Lehmann's bounds on two ¹A₁ levels of LiH₅⁶⁺ (regular octahedron, R = 3 bohr)

Two electrons move in the continuum around fixed nuclei: Li and H(1) are the poles of a regular octahedron with every edge R, and H(2), H(3), H(4) and H(5) go round its equator, where R = 3. In atomic units Ĥ = h₁ + h₂ + 1/r₁₂, with h = −∇²/2 − 3/r_Li − 1/r_H(1) − 1/r_H(2) − 1/r_H(3) − 1/r_H(4) − 1/r_H(5). Energies omit the nuclear repulsion, 8·1/3 + 4·3/3 + 2·1/4.243 + 3/4.243 ≈ 7.845. The point group is C4v, with Li at (0, 0, 1.59), H(1) at (0, 0, −2.65) and H(2) at (2.12, 0, −0.53) and the others placed by symmetry. In the sector ¹A₁ (totally symmetric), the levels are E₀ ≤ E₁ ≤ …, with each multiplet counted once. Enclose the lowest few together.

Energy bounds are rounded outwards (lower ones and ρ down, upper ones up), and certified gaps are rounded up. The height above E₀ and its percentage come from the printed bounds.

The states of h below −1.39 are counted by the eigenvalues above 1 of its Birman–Schwinger kernel. Expanding that in 1710 Sturmians, with a bound on the rest, shows that eigenvalue number 27 is at most 0.987, so there are only 26: 9×a₁ + 6×e + 3×b₁ + 2×b₂. Gaussian orbitals |i⟩ approximate those, and 4×a₁ + 2×e + b₁ more allow for correlation. Bounds on their residuals prove h ≥ Σ eᵢ|i⟩⟨i| − 1.39(1 − P), where P projects on all 35. These are the main ones used below, with their radius about the centre of charge, their mean inverse distance from each kind of centre (which shows where they sit) and their e:

orbital | √⟨r²⟩ | ⟨1/r_Li⟩ | ⟨1/r_H(1)⟩ | ⟨1/r_H(2)⟩ | e
1a₁ | 1.67 | 3.00 | 0.24 | 0.34 | −6.079
2a₁ | 1.70 | 0.57 | 0.39 | 0.48 | −3.235
3a₁ | 2.33 | 0.48 | 0.78 | 0.38 | −2.613
4a₁ | 2.7 | 0.72 | 0.24 | 0.33 | −2.444
5a₁ | 2.7 | 0.53 | 0.55 | 0.42 | −2.241
6a₁ | 2.8 | 0.44 | 0.51 | 0.35 | −1.997
7a₁ | 3.7 | 0.35 | 0.37 | 0.30 | −1.588

Without repulsion a configuration has its bare energy, the sum of its e. A state with an electron outside P is only known to lie above −6.079 − 1.39 = −7.469, a ceiling on every bound from these orbitals. Bazley's projection restores part of the repulsion: by Cauchy–Schwarz, 1/r₁₂ is at least the operator that is (Q r₁₂ Q)⁻¹ on a set Q of configurations and 0 elsewhere, so that replacement lowers every level.

Alone in Q, a configuration is lifted by 1/⟨r₁₂⟩, which is less than its true ⟨1/r₁₂⟩, while the others stay at their bare energies. The lowest few are:

sector | configuration | bare | ⟨r₁₂⟩ | bare + 1/⟨r₁₂⟩ | ⟨1/r₁₂⟩
¹A₁ | (1a₁)² | −6.079 − 6.079 = −12.158 | 0.7304 | −10.79 | 1.87
¹A₁ | 1a₁ 2a₁ | −6.079 − 3.235 = −9.314 | 2.290 | −8.88 | 0.572
¹A₁ | 1a₁ 3a₁ | −6.079 − 2.613 = −8.692 | 3.164 | −8.38 | 0.478
¹A₁ | 1a₁ 4a₁ | −6.079 − 2.444 = −8.523 | 1.944 | −8.01 | 0.727
¹A₁ | 1a₁ 5a₁ | −6.079 − 2.241 = −8.320 | 3.036 | −7.99 | 0.494
¹A₁ | 1a₁ 6a₁ | −6.079 − 1.997 = −8.076 | 3.047 | −7.75 | 0.448
¹A₁ | 1a₁ 7a₁ | −6.079 − 1.588 = −7.667 | 4.053 | −7.42 | 0.343

That projection supplies a ρ ≤ Eₙ. Take the lowest n Ritz functions ψ of K correlated Gaussians, with upper bounds λ and residuals r = (Ĥ − λ)ψ. If their matrix of (Ĥ − x)(Ĥ − ρ) has k negative eigenvalues, then at least k levels lie between x and ρ, so Eₙ₋ₖ > x. That is Lehmann's bound. Even with half its kinetic energy, h is certified to stay above −13.9. So with T the electrons' kinetic energy and any s > 0, Ĥ + c ≥ (T + s)/2 for c = 27.8 + s/2. Dividing the product by Ĥ + c gives a weighted bound, in which (ρ + c)μ takes the place of ‖r‖² when x is near λ, for a certified μ ≥ 2⟨r|(T + s)⁻¹|r⟩. For comparison, "one by one" estimates the gap from applying that to single functions from the top down, each taking as its ρ the better of the result for the level above and Bazley's bound on it.

¹A₁ has 13·14/2 (a₁⊗a₁) + 8·9/2 (e⊗e) + 4·5/2 (b₁⊗b₁) + 2·3/2 (b₂⊗b₂) = 140 configurations. With Q made from the lowest orbitals:

orbitals | size of Q | E₀ ≥ | E₁ ≥ | E₂ ≥
1 | 1 | −10.789 | −9.314 | −8.692
2 | 3 | −10.779 | −8.870 | −8.692
4 | 4 | −10.778 | −8.868 | −8.692
5 | 7 | −10.769 | −8.856 | −8.523
7 | 12 | −10.761 | −8.853 | −8.327
11 | 20 | −10.736 | −8.846 | −8.326
17 | 35 | −10.734 | −8.846 | −8.319
26 | 75 | −10.723 | −8.844 | −8.314
30 | 103 | −10.690 | −8.840 | −8.310
35 | 140 | −10.592 | −8.835 | −8.303

Take n = 2, ρ = −8.303, s = 10 and c = 32.8. In brackets is each Ritz value's gap to its weighted lower bound, with both rounded outwards:

K | λ₀ | λ₁ | seconds
4 | −10.246 (9.793) | −8.627 (5.261) | 0.5
8 | −10.387 (2.267) | −8.759 (2.620) | 1.2
16 | −10.425 (0.171) | −8.798 (1.247) | 3.1
32 | −10.431 (0.024) | −8.813 (0.233) | 9.2
64 | −10.4318 (0.0045) | −8.816 (0.027) | 34
128 | −10.43195 (0.00025) | −8.8167 (0.0028) | 140

At K = 128, the certified gaps compare with the estimates from the matrix's diagonal alone:

level | ‖r‖²/(ρ − λ) | unweighted gap | μ(ρ + c)/(ρ − λ) | weighted gap | one by one
E₀ | 0.856/2.12895 ≈ 0.40 | 0.42 | 2.03×10⁻⁵·24.497/2.12895 ≈ 0.00023 | 0.00025 | 0.00030
E₁ | 0.811/0.5137 ≈ 1.6 | 1.6 | 5.56×10⁻⁵·24.497/0.5137 ≈ 0.0027 | 0.0028 | 0.0027

level | leading configurations (uncertified) | best enclosure | height above E₀
E₀ | (1a₁)² 96% | [−10.43220, −10.43195] | —
E₁ | 1a₁ 2a₁ 89%, 1a₁ 3a₁ 8% | [−8.8195, −8.8167] | [1.61245, 1.61550] (±0.094%)